The Neumann gap of a polyomino of 20 squares

· · · · A · · ·
· · · B C D · ·
· · · E F G H I
· J · K L M · ·
N O P Q R S · ·
· · · · T · · ·

With ∂ψ/∂n = 0 on the boundary of these 20 unit squares, the continuum −∇² has λ₁ = 0. Bound λ₂. How good are the upper bounds from its area and moments?

Bounds are rounded outwards (lower ones down, upper ones up). Widths and ratios come from the printed bounds.

Let m be the mean of ψ on a square. Over adjacent pairs, Σ(m − m′)² ≤ ∫|∇ψ|², and the variance within the squares is at most ∫|∇ψ|²/π². Adding the variances between and within them gives 1/λ₂ ≤ 1/a + 1/π², where a is the gap of the squares' graph Laplacian.

Dropping BE, DG, EK, GM, QR and RS leaves a tree. Join every pair of squares by its path. By Cauchy–Schwarz, 20/a is at most the largest total length of the paths through one link.

link | smaller side | sizes | each side's summed distances to it | total length
FL | ABCDEFGHI | 9, 11 | 14, 26 | 9×11 + 11×14 + 9×26 = 487
KL | JKNOPQ | 6, 14 | 14, 29 | 6×14 + 14×14 + 6×29 = 454
KQ | JNOPQ | 5, 15 | 9, 43 | 5×15 + 15×9 + 5×43 = 425
PQ | JNOP | 4, 16 | 5, 58 | 4×16 + 16×5 + 4×58 = 376
OP | JNO | 3, 17 | 2, 74 | 3×17 + 17×2 + 3×74 = 307
CF | ABCD | 4, 16 | 3, 44 | 4×16 + 16×3 + 4×44 = 288
FG | GHI | 3, 17 | 3, 45 | 3×17 + 17×3 + 3×45 = 237
GH | HI | 2, 18 | 1, 62 | 2×18 + 18×1 + 2×62 = 178
LM | MS | 2, 18 | 1, 46 | 2×18 + 18×1 + 2×46 = 146
LR | RT | 2, 18 | 1, 46 | 2×18 + 18×1 + 2×46 = 146
JO | J | 1, 19 | 0, 92 | 19 + 92 = 111
NO | N | 1, 19 | 0, 92 | 19 + 92 = 111
HI | I | 1, 19 | 0, 80 | 19 + 80 = 99
MS | S | 1, 19 | 0, 64 | 19 + 64 = 83
RT | T | 1, 19 | 0, 64 | 19 + 64 = 83
AC | A | 1, 19 | 0, 62 | 19 + 62 = 81
BC | B | 1, 19 | 0, 62 | 19 + 62 = 81
CD | D | 1, 19 | 0, 62 | 19 + 62 = 81
EF | E | 1, 19 | 0, 50 | 19 + 50 = 69

So a ≥ 20/487 and λ₂ ≥ 0.0408. The full Laplacian has the diagonal (1, 2, 4, 2, 3, 4, 4, 2, 1, 1, 3, 4, 3, 1, 3, 2, 3, 4, 2, 1). With 0.116 taken off it, the pivots are 0.884, 1.88, 2.22, 1.43, 2.19, 2.50, 2.38, 1.46, 0.200, 0.884, 2.12, 2.17, 0.336, 0.884, 0.622, 0.275, −3.19, 4.60, 0.233, 0.383. Only Q's is negative, so a > 0.116 and λ₂ ≥ 0.114. From above, try a bilinear ψ with these corner values:

  ·   ·   ·   ·  −9  −8   ·   ·   ·
  ·   ·   ·  −7  −8  −8  −8   ·   ·
  ·   ·   ·  −6  −6  −7  −8 −10 −11
  ·  21  22  −3  −3  −5  −7 −10 −11
 24  22  18   5   0  −3  −4   ·   ·
 24  22  16   8   1  −2  −3   ·   ·
  ·   ·   ·   ·  −1   0   ·   ·   ·

Summed from A to T, ∫|∇ψ|² = (4 + 16 + 16 + 4 + 54 + 52 + 28 + 40 + 6 + 52 + 244 + 76 + 52 + 24 + 160 + 688 + 244 + 60 + 12 + 22)/6 = 309, ∫ψ² = (2452 + 1648 + 1900 + 2164 + 756 + 1018 + 1654 + 2776 + 3972 + 15520 + 118 + 310 + 838 + 19056 + 13768 + 5308 + 562 + 66 + 330 + 16)/36 = 2062 and ∫ψ = 1/2. Without its mean, ψ gives λ₂ ≤ 0.150. On triangles of diameter h, Crouzeix–Raviart elements with Liu's correction, and conforming linear ones, give these lower and upper bounds:

h | edges | lower | upper | width/upper | time
1 | 135 | 0.124 | 0.152 | 18% | 9 ms
1/2 | 510 | 0.131 | 0.143 | 8.4% | 20 ms
1/4 | 1980 | 0.1344 | 0.1387 | 3.1% | 40 ms
1/8 | 7800 | 0.1356 | 0.1374 | 1.3% | 0.4 s (also bounding λ₃ to λ₆)

From the picture's lower left corner, the centroid is (83/20, 14/5), the variances of x and y are 3493/1200 and 269/150, and their covariance is 161/200. So 2x + y, less its mean, gives λ₂ ≤ 0.301, which is 2.2 times the table's 0.1374. The disc of equal area (Szegő–Weinberger) gives 1.8412²π/20 ≤ 0.533, or 3.9 times.